How much charge puts NeH¹⁰⁺'s 3dδ level at −7.03125?

An electron in ℝ³ has H = −½Δ − λ(10/r_A + 1/r_B) in atomic units, with A and B fixed 0.4 apart. 3dδ is the lowest level with axial angular momentum 2. We enclose the coupling λ at which its energy is −7.03125.

Bounds are rounded outwards (lower ones down, upper ones up), and the denominator ⟨P·WP⟩ is rounded down. Gaps come from the printed bounds.

Put ξ = (r_A+r_B)/0.4, η = (r_B−r_A)/0.4 and ψ = (x+iy)²e^(−0.75ξ)P(ξ,η), with AB along z. Times 2r_Ar_B, the equation becomes LP = λWP, with W = 4.4ξ + 3.6η ≥ 0.8 and
LP = −(ξ²−1)(P_ξξ − 1.5P_ξ) − 6ξ(P_ξ − 0.75P) − (1−η²)(P_ηη − 0.5625P) + 6ηP_η.
L is symmetric for the weight [(ξ²−1)(1−η²)]²e^(−1.5ξ), under which ξ and η are independent, with ⟨ξ⟩ = 145/39, ⟨ξ²⟩ = 619/39, ⟨η²⟩ = 1/7, ⟨η⁴⟩ = 1/21, ⟨η⁶⟩ = 5/231, ⟨η⁸⟩ = 5/429 and ⟨η¹⁰⟩ = 1/143.

λ is the lowest eigenvalue of this problem, and Temple's bound needs a floor ρ under the second. The values of 1/λ are the eigenvalues of the attraction relative to −½Δ + 7.03125. For one charge Z they are (4/15)Z times 1/3 (once), 1/4, 1/5, …, from hydrogen's levels at m = 2. By Weyl's inequality, the sum's second is at most A's second plus B's first. So 1/λ₂ ≤ (8/3)(1/4) + (4/15)(1/3), and ρ = 45/34 will do. Adding the two top ones already gives λ ≥ 45/44.

L acts as
L(1) = 0.5625 + 4.5ξ − 0.5625η²,
L(η) = 6.5625η + 4.5ξη − 0.5625η³,
L(η²) = −2 + 14.5625η² + 4.5ξη² − 0.5625η⁴,
L(η³) = −6η + 24.5625η³ + 4.5ξη³ − 0.5625η⁵,
so P = 19 + 12η + 4η² + η³ has LP = 2.6875 + 85.5ξ + 72.75η + 54ξη + 47.5625η² + 18ξη² + 17.8125η³ + 4.5ξη³ − 2.25η⁴ − 0.5625η⁵ and WP = 83.6ξ + 68.4η + 52.8ξη + 43.2η² + 17.6ξη² + 14.4η³ + 4.4ξη³ + 3.6η⁴.
Then ⟨P·LP⟩/⟨P·WP⟩ ≈ 7106.626/6886.963, the mean, is between 1.03189 and 1.0319, so λ ≤ 1.0319. The residual f = LP − 1.03WP is
2.6875 − 0.608ξ + 2.298η − 0.384ξη + 3.0665η² − 0.128ξη² + 2.9805η³ − 0.032ξη³ − 5.958η⁴ − 0.5625η⁵.
Averaged over η, f² is about 9.629 − 3.921ξ + 0.4149ξ², and its exact coefficients give ⟨f²⟩ ≤ 1.64. The variance is at most ⟨f²/W⟩/⟨P·WP⟩, and W ≥ 0.8 puts that under 1.64/(0.8×6886.963) ≤ 0.000298. Temple's bound, mean − variance/(ρ − mean), is λ ≥ 1.03189 − 0.000298/(45/34 − 1.0319) ≥ 1.0308.

Goerisch's device recovers what W ≥ 0.8 wastes: for any polynomial w, ⟨f²/W⟩ ≤ 2⟨fw⟩ − ⟨Ww²⟩ + ⟨(f−Ww)²⟩/0.8. From 2.05 at w = 0, the best w of degrees (0,1) in ξ and η gives 1.67 (λ ≥ 1.03105), (1,2) gives 0.508 (λ ≥ 1.03163), (1,4) gives 0.413 (λ ≥ 1.03168), (2,6) gives 0.204 (λ ≥ 1.03178) and (4,8) gives 0.138 (λ ≥ 1.03182).

At w = 0, dropping any term but the 19 from 19 + 12η + 4η² + η³ leaves [0.42, 1.06] without 12η, [0.968, 1.033] without 4η² and [1.0293, 1.0320] without η³.

Lehmann's method maximizes Temple's bound over all P of given degrees in ξ and η, still with ρ = 45/34. The small w has the same degrees as P, and the large w, which the gap refers to, one more in ξ and two more in η. Each row raises whichever degree turns out to help more.
degrees | λ ≥ (small w) | λ ≥ (large w) | λ ≤ | gap/λ | time
(0,0) | 0.472 | 0.998 | 1.053 | 5.3% | 2 ms
(0,1) | 1.0001 | 1.0289 | 1.0328 | 0.38% | 3 ms
(0,2) | 1.02988 | 1.03159 | 1.03191 | 0.031% | 4 ms
(1,2) | 1.03129 | 1.03174 | 1.03188 | 0.014% | 10 ms
(1,3) | 1.031723 | 1.031822 | 1.031864 | 0.0041% | 20 ms
(2,3) | 1.031816 | 1.031848 | 1.031861 | 0.0013% | 50 ms
(3,3) | 1.0318387 | 1.0318556 | 1.0318605 | 0.00047% | 70 ms
(4,3) | 1.0318447 | 1.0318578 | 1.0318605 | 0.00026% | 0.1 s
(4,4) | 1.0318572 | 1.0318590 | 1.0318603 | 0.00013% | 0.2 s

By scaling, charges 10 and 1 at the distance 0.4λ have the energy (−7.03125)/λ². By the virial theorem, distance times energy falls as they part, so NeH¹⁰⁺ at 0.4 has 3dδ above (−7.03125)/1.031859 ≥ −6.815.